First hole band in a continuum model of twisted bilayer MoTe₂ at 2.5°

Take a moiré period of 8.1 nm and a mass of 0.6 mₑ, rounded so that a wave p = (h, j), in reciprocal vectors 60° apart, costs 51|p|² = 51(h² + hj + j²) meV. Summing over g = (1, 0), (−1, 1), (0, −1), and with illustrative couplings, one valley's holes see −42 Σ cos(g·r + 75°) in layer 1 and −42 Σ cos(g·r − 75°) in layer 2. Tunnelling out of layer 2 multiplies by −9 Σ exp(iq·r), over q = (−1/3, −1/3), (2/3, −1/3), (−1/3, 2/3). Bloch vector k has p = k + G + K in layer 1 and k + G − K in layer 2, with K = (1/3, 1/3). G is any reciprocal vector. With bands E₁(k) ≤ E₂(k) ≤ …, bound the first one's width W and the gap Δ = min E₂ − max E₁, and test whether the band is topological.

Bounds not marked as approximate are rounded outwards (lower ones down, upper ones up), scaled squared distances up and margins down. Percentages and bounds on W and Δ come from the printed numbers.

The potential is at least −89.1 and the tunnelling at most 27 in norm, so H ≥ 51|p|² − 116.1. Using that on the waves beyond a cutoff, in the Schur complement, gives a lower matrix to set against Ritz's. At Γ and ±K, combine each wave with its turns by 120°, which takes (1, 0) to (−1, 1), and by 240°, weighted by 1, ωᵐ and ω²ᵐ, with ω = exp(2πi/3). H conserves this rotation index m, and the waves with |p|² ≤ 1/3 give these small matrices:

k | m | layer: diagonal entry | size of coupling | lowest level ≤ | with more waves
Γ | 0 | 1: 17 − 42 cos 75° ≈ 6.13; 2: 17 − 42 cos 75° ≈ 6.13 | 18 | −11.87 | [−20.59, −20.58]
Γ | 1 | 1: 17 − 42 cos 195° ≈ 57.57; 2: 17 − 42 cos 195° ≈ 57.57 | 9 | 48.57 | [5.33, 5.34]
Γ | 2 | 1: 17 − 42 cos 315° ≈ −12.698; 2: 17 − 42 cos 315° ≈ −12.698 | 9 | −21.69 | [−32.44, −32.43]
K | 0 | 1: 17 − 42 cos 75° ≈ 6.13; 2: 0 | 9√3 | −12.82 | [−35.09, −35.08]
K | 1 | 1: 17 − 42 cos 315° ≈ −12.698 | – | −12.69 | [−30.06, −30.05]
K | 2 | 1: 17 − 42 cos 195° ≈ 57.57 | – | 57.57 | [8.79, 8.80]

Inversion with the layers swapped gives −K the levels of K, with the same m. In the whole zone |k| ≤ 1/√3, and one lower matrix serves for all levels below −26 if the omitted waves lie higher:

waves | omitted waves at least | upper − lower for E₁ and E₂ at the corners
24 | 51(√(13/3) − 1/√3)² − 116.1 ≈ −1 | up to about 17
42 | 51(√(19/3) − 1/√3)² − 116.1 ≈ 76 | up to about 0.60
72 | 51(√(31/3) − 1/√3)² − 116.1 ≈ 239 | up to about 0.011
108 | 51(√(49/3) − 1/√3)² − 116.1 ≈ 496 | up to about 6.8×10⁻⁵

The symmetry k → −k, the rotations and a mirror with complex conjugation leave 1/12 of the zone, a triangle with corners Γ = (0, 0), M = (1/2, 0) and K = (1/3, 1/3). Cut it into cells, and let μ ≤ E₁ be the lower matrix's least eigenvalue. For any point c, μ − 51|k − c|² is concave in k, so its least value at the corners bounds the whole cell. With rounded entries, four triangles give E₁ ≥ −35.99:

corners | μ there | c | 51 × squared distance to c | least difference
Γ, (1/4, 0), (1/6, 1/6) | −32.44, −33.80, −34.08 | (0.13, 0.11) | 2.21, 0.68, 0.34 | −34.65
(1/6, 1/6), (1/3, 1/12), K | −34.08, −34.54, −35.09 | (0.29, 0.25) | 1.66, 1.15, 0.64 | −35.74
(1/4, 0), M, (1/6, 1/6) | −33.80, −34.72, −34.08 | (0.36, 0.07) | 1.26, 0.75, 1.43 | −35.51
(1/3, 1/12), M, K | −34.54, −34.72, −35.09 | (0.41, 0.18) | 1.16, 1.24, 0.90 | −35.99

From above, freeze each cell's lowest state at its centre. Its energy is convex in k, so the corners prove E₁ ≤ −31.24:

corners | frozen state's energy there
Γ, (1/4, 0), (1/12, 1/12) | −31.24, −32.87, −32.86
(1/12, 1/12), (1/4, 0), (1/6, 1/6) | −32.66, −33.34, −33.70
(1/6, 1/6), M, K | −32.98, −33.28, −33.88
(1/4, 0), M, (1/6, 1/6) | −33.38, −33.55, −33.19

E₂ is bounded from below like E₁, after adding to the lower matrix a large multiple of the projector on the centre's lowest state, which has rank one. Conversely, E₁ ≤ −35.08114 at K, E₁ ≥ −32.43293 at Γ and E₂ ≤ −30.07136 at M, so Δ ≤ 2.36157 and W ≥ 2.64821. The slack is the distance to that, as a share of it. Now bisect the worst cell repeatedly, each half keeping its parent's bound if that is better. Here the corner values and distances aren't rounded.

triangles, at most | min E₁ ≥ | max E₁ ≤ | min E₂ ≥ | W ≤ | slack | time
4 | −35.97 | −31.24 | −31.66 | 4.73 | 79% | 0.3 s
16 | −35.112 | −32.432 | −30.306 | 2.680 | 1.2% | 1.3 s
64 | −35.08117 | −32.43258 | −30.08206 | 2.64859 | 0.014% | 4.6 s
256 | −35.08117 | −32.43258 | −30.07142 | 2.64859 | 0.014% | 12 s

So 2.64821 ≤ W ≤ 2.64859 and 2.36116 ≤ Δ ≤ 2.36157 meV. The band is isolated, with Δ/W ≥ 0.89, and has m = 2, 0 and 0 at Γ, K and −K. Up to sign, their sum is the Chern number modulo 3, so it isn't zero.

As the bias (half of which is added to layer 1, and half taken from the last layer) varies from its 0 meV, these are the lowest state's m and the least margin by which it lies below the next:

bias | Γ | K | −K
0 | 2, by 5.0 | 0, by 5.0 | 0, by 5.0
5 | 2, by 7.0 | 0, by 9.5 | 0, by 0.67
15 | 2, by 15 | 0, by 18 | 1, by 7.2
40 | 2, by 20 | 0, by 37 | 1, by 18
80 | 2, by 23 | 0, by 41 | 1, by 23

So bands 1 and 2 touch at −K between 5 and 15.